Delsarte–Yudin bounds for 54 axes on ℝP³ with the frame potential (1 − r²)^(5/2)

N = 54 undirected axes in ℝ⁴ act as classical particles. Two at an angle θ have the distance r = sin θ. (As unit quaternions they are orientations of a rigid body, and θ is half the rotation angle.) The energy E sums (1 − r²)^(5/2) over all 1431 pairs, and E₀ is its minimum. Particles may coincide.

Bounds are rounded outwards (lower ones down, upper ones up). Gaps and the slack on the trial come from the printed bounds.

With t = cos²θ, a pair has f(t) = t^(5/2). The zonal polynomials of ℝP³ are P₁ = (4t − 1)/3, P₂ = (16t² − 12t + 1)/5, P₃ = (64t³ − 80t² + 24t − 1)/7, P₄ = (256t⁴ − 448t³ + 240t² − 40t + 1)/9, P₅ = (1024t⁵ − 2304t⁴ + 1792t³ − 560t² + 60t − 1)/11, … By the addition theorem, each structure factor S_k = 1 + (1/27) Σ_pairs P_k(t) is a sum of squares. For h = Σ c_k P_k,
E = 1458 c₀ − 27 h(1) + Σ_pairs (f − h) + 27 Σ_(k≥1) c_k S_k,
so E₀ ≥ 1458 c₀ − 27 h(1) if h ≤ f and c₁, c₂, … ≥ 0. Numerically f = 0.0970 + 0.485 P₁ + 0.367 P₂ + 0.0554 P₃ − 0.00611 P₄ + 0.00161 P₅ − 0.000592 P₆ + … The negative P₄ term rules out h = f.

Linear programs find h, and interval arithmetic proves h ≤ f. The dual optimum (uncertified) gives a particle w partners at each contact point t, and its first negative S_k shows the least degree worth trying next.
degree | t (w) with w ≥ 0.01 | f(t) | lower bound | next S_k ≤ −0.002 (k ≤ 20) | seconds
1 | 0.236 (53) | 0.027 | 38.6 | S₂ = −9.0 | 0.08
2 | 0 (25.8), 0.46 (27.2) | 0, 0.144 | 105.29 | S₃ = −5.2 | 0.06
3 | 0 (22.5), 0.375 (28.8), 1 (1.7) | 0, 0.086, 1 | 112.862 | S₅ = −1.2 | 0.07
5 | 0 (18), 0.045 (6.1), 0.388 (27.3), 1 (1.6) | 0, 0.0004, 0.094, 1 | 113.079 | – | 0.08

The best of 300 descents puts the particles on 30 sites, to within r = 0.02: 24 sites holding 2 and 6 sites holding 1. Between sites t runs from 0 to 0.927. Its S_k start 0, 0.00087, 0.038, 5.4, 0.36, 2.4. Its verified energy gives 113.079 ≤ E₀ ≤ 113.603. Random positions average 138.82, so the correlation energy (the amount that the upper bound saves) is 25.22. Relative to the correlation energy, the gap is 297% at degree 1, 33% at 2, 2.9% at 3 and 2.1% at 5.

A short certificate is exactly
h = 0.09607 + 0.4797 P₁ + 0.3619 P₂ + 0.0557 P₃ + 0.0066 P₅,
with h ≤ f proved on 17 subintervals. It has h(1) = 0.99997 against f(1) = 1, so E₀ ≥ 113.070. Its slack on the trial is 0.533. From unrounded values, the S_k supply 24.6% of that, including S₃ (10.9%) and S₅ (12.1%). The table shares out the rest, assigning the trial's pairs to the nearest local minimum of f − h.
t | P₁, P₂, P₃, P₅ | f | h | pairs | share of slack
0 | −0.333, 0.2, −0.143, −0.091 | 0 | −0.00001 | 477 | 0.9%
0.044 | −0.275, 0.101, −0.013, 0.064 | 0.00041 | 0.00039 | 156 | 1.1%
0.388 | 0.184, −0.249, 0.001, −0.051 | 0.09377 | 0.09377 | 762 | 55.5%
1 | 1, 1, 1, 1 | 1.00000 | 0.99997 | 36 | 17.9%

The same h gives E₀ ≥ 0.048035N² − 0.499985N for every N.
N | lower | trial's sites × occupancy | upper
52 | 103.887 | 24×2 + 4×1 | 104.388
53 | 108.431 | 24×2 + 5×1 | 108.992
54 | 113.070 | 24×2 + 6×1 | 113.603
55 | 117.806 | 2×3 + 22×2 + 5×1 | 118.410
56 | 122.638 | 2×3 + 22×2 + 6×1 | 123.293

Must particles come close? If all pairs have r ≥ r₀, h ≤ f is only needed there, and degree 20 gives E ≥ 113.152 for r₀ = 0.1, E ≥ 113.381 for r₀ = 0.2 and E ≥ 113.670 for r₀ = 0.3. The last exceeds the upper bound, so every ground state has a pair with r < 0.3.